Replacing the long-range repulsion in 1,8-naphthoquinodimethane by a short-range lower bound

The molecule is C₁₂H₁₀, with the SMILES [CH2]c1cccc2cccc([CH2])c12. Its 12 carbons, numbered in that order, have one π orbital each, and the 13 bonds are 1–2–…–11, 2–12, 6–12 and 10–12. The Hamiltonian is H = −t Σ hᵢⱼ + U Σ nᵢ↑nᵢ↓ + Σ Vᵢⱼ(nᵢ − 1)(nⱼ − 1), where hᵢⱼ = Σσ (c†ᵢσ cⱼσ + h.c.) hops along a bond. Here t = 2.4 eV and U = 8 eV. The geometry is idealized as flat, with bonds of 1.4 Å, regular rings and radial bonds from the rings. The last sum has each pair of atoms once. At r Å apart, Vᵢⱼ is the screened form U/(2√(1 + 0.6117r²)) rounded to 0.01 eV, which at the shortest distances gives 2.70 eV at 1.40 Å, 1.87 eV at 2.42 Å and 1.66 eV at 2.80 Å.

E₀ is the lowest energy of this finite Pariser–Parr–Pople model with 12 π electrons. How much of the repulsion can a short-range model keep, while staying below it as an operator?

Bounds are rounded outwards (lower ones down, upper ones up), and the uniform repulsion W is rounded down. Errors come from the printed numbers.

Up to one-body terms the repulsion is ½Σᵢⱼ Vᵢⱼnᵢnⱼ, with Vᵢᵢ = U. Some of its rows are:
atom 1: 8.00, 2.70, 1.87, 1.31, 1.16, 1.31, 1.02, 0.98, 1.16, 1.66, 1.87, 1.87
atom 2: 2.70, 8.00, 2.70, 1.87, 1.66, 1.87, 1.31, 1.16, 1.31, 1.87, 1.66, 2.70
atom 3: 1.87, 2.70, 8.00, 2.70, 1.87, 1.66, 1.16, 0.98, 1.02, 1.31, 1.16, 1.87
atom 4: 1.31, 1.87, 2.70, 8.00, 2.70, 1.87, 1.31, 1.02, 0.98, 1.16, 0.98, 1.66
atom 5: 1.16, 1.66, 1.87, 2.70, 8.00, 2.70, 1.87, 1.31, 1.16, 1.31, 1.02, 1.87
atom 6: 1.31, 1.87, 1.66, 1.87, 2.70, 8.00, 2.70, 1.87, 1.66, 1.87, 1.31, 2.70

Put xᵢ = nᵢ − 1, so that Σxᵢ = 0; all eigenvalues below are on such neutral vectors. If V − W is positive semidefinite on them, dropping ½x·(V − W)x can only lower the energy. This is Onsager's argument, and it leaves the repulsion W and a one-body potential. The simpler model's ground state, tried in the full H, also gives an upper bound. A uniform on-site W can be as large as V's least eigenvalue, 4.560 eV, whose charge pattern is (0.08, −0.36, 0.21, −0.19, 0.22, −0.44, 0.22, −0.19, 0.21, −0.36, 0.08, 0.52). With W = 4.56 eV, the dropped term's mean in H's numerical ground state is spread over V's eigenvectors as follows.

eigenvalue v | ⟨x²⟩ along it | ½(v − 4.56)⟨x²⟩
4.560 | 0.6197 | 0.000
4.760 | 0.5555 | 0.056
4.851 | 0.4990 | 0.073
5.024 | 0.4498 | 0.104
5.039 | 0.4727 | 0.113
5.560 | 0.2906 | 0.145
6.136 | 0.2825 | 0.223
6.759 | 0.1744 | 0.192
6.799 | 0.2409 | 0.270
9.217 | 0.1283 | 0.299
10.248 | 0.0776 | 0.221

A small semidefinite program then chooses, for each of three ranges, a W that is positive semidefinite on neutral vectors and makes that mean nearly least, and V − W ⪰ 0 is checked exactly after rounding. The table has one entry of each symmetry class where some W isn't 0.

atom or pair | V | W on-site | W up to one bond | W up to two bonds
1 | 8.00 | 5.55 | 5.60 | 5.94
2 | 8.00 | 4.19 | 5.42 | 5.81
3 | 8.00 | 5.19 | 5.39 | 6.60
4 | 8.00 | 4.21 | 5.82 | 6.19
5 | 8.00 | 5.28 | 5.62 | 6.18
6 | 8.00 | 3.98 | 5.23 | 5.53
12 | 8.00 | 4.78 | 5.62 | 5.97
1–2 | 2.70 | 0 | 0.52 | 0.79
2–3 | 2.70 | 0 | 0.40 | 0.98
2–12 | 2.70 | 0 | 0.49 | 0.79
3–4 | 2.70 | 0 | 0.52 | 1.20
4–5 | 2.70 | 0 | 0.68 | 0.97
5–6 | 2.70 | 0 | 0.37 | 0.67
6–12 | 2.70 | 0 | 0.50 | 0.61
1–3 | 1.87 | 0 | 0 | 0.49
1–12 | 1.87 | 0 | 0 | 0.21
2–4 | 1.87 | 0 | 0 | 0.09
2–6 | 1.87 | 0 | 0 | 0.05
2–10 | 1.87 | 0 | 0 | 0.20
3–5 | 1.87 | 0 | 0 | 0.42
3–12 | 1.87 | 0 | 0 | 0.26
4–6 | 1.87 | 0 | 0 | −0.01
5–7 | 1.87 | 0 | 0 | 0.35
5–12 | 1.87 | 0 | 0 | 0.14

Each interacting model's energy is certified by Barta's inequality in Lieb's cone of spin-reflection-positive states, in about 3.8 s. The best determinant found, with Sᶻ = 1, gives −21.943 eV, which is 1.742 eV above the last row's upper bound. Errors are measured from that bound, as shares of this correlation energy.

W | largest eigenvalue of V − W | dropped term's mean in H's state | Σ⟨nᵢ↑nᵢ↓⟩ in the simpler model | E₀ ≥ | E₀ ≤ | lower bound's error
none (Hartree) | 10.25 | 10.338 | degenerate | −36.635 | – | 743%
uniform on-site | 5.69 | 1.696 | 2.06 | −25.508 | −23.544 | 105%
on-site | 5.54 | 1.407 | 2.02 | −25.192 | −23.576 | 87%
up to one bond | 3.80 | 0.662 | 1.96 | −24.376 | −23.655 | 40%
up to two bonds | 2.19 | 0.317 | 1.93 | −24.012 | −23.676 | 19%
all of V | 0.00 | 0.000 | 1.90 | −23.686 | −23.685 | –

Cutting V off in the fluctuations x, while keeping the one-body potential, isn't safe. Taking U alone or U and the bonds' Vᵢⱼ as W leaves least eigenvalues of −3.44 and −4.16 eV in V − W, and gives energies of about −19.415 and −23.469 eV, both above E₀.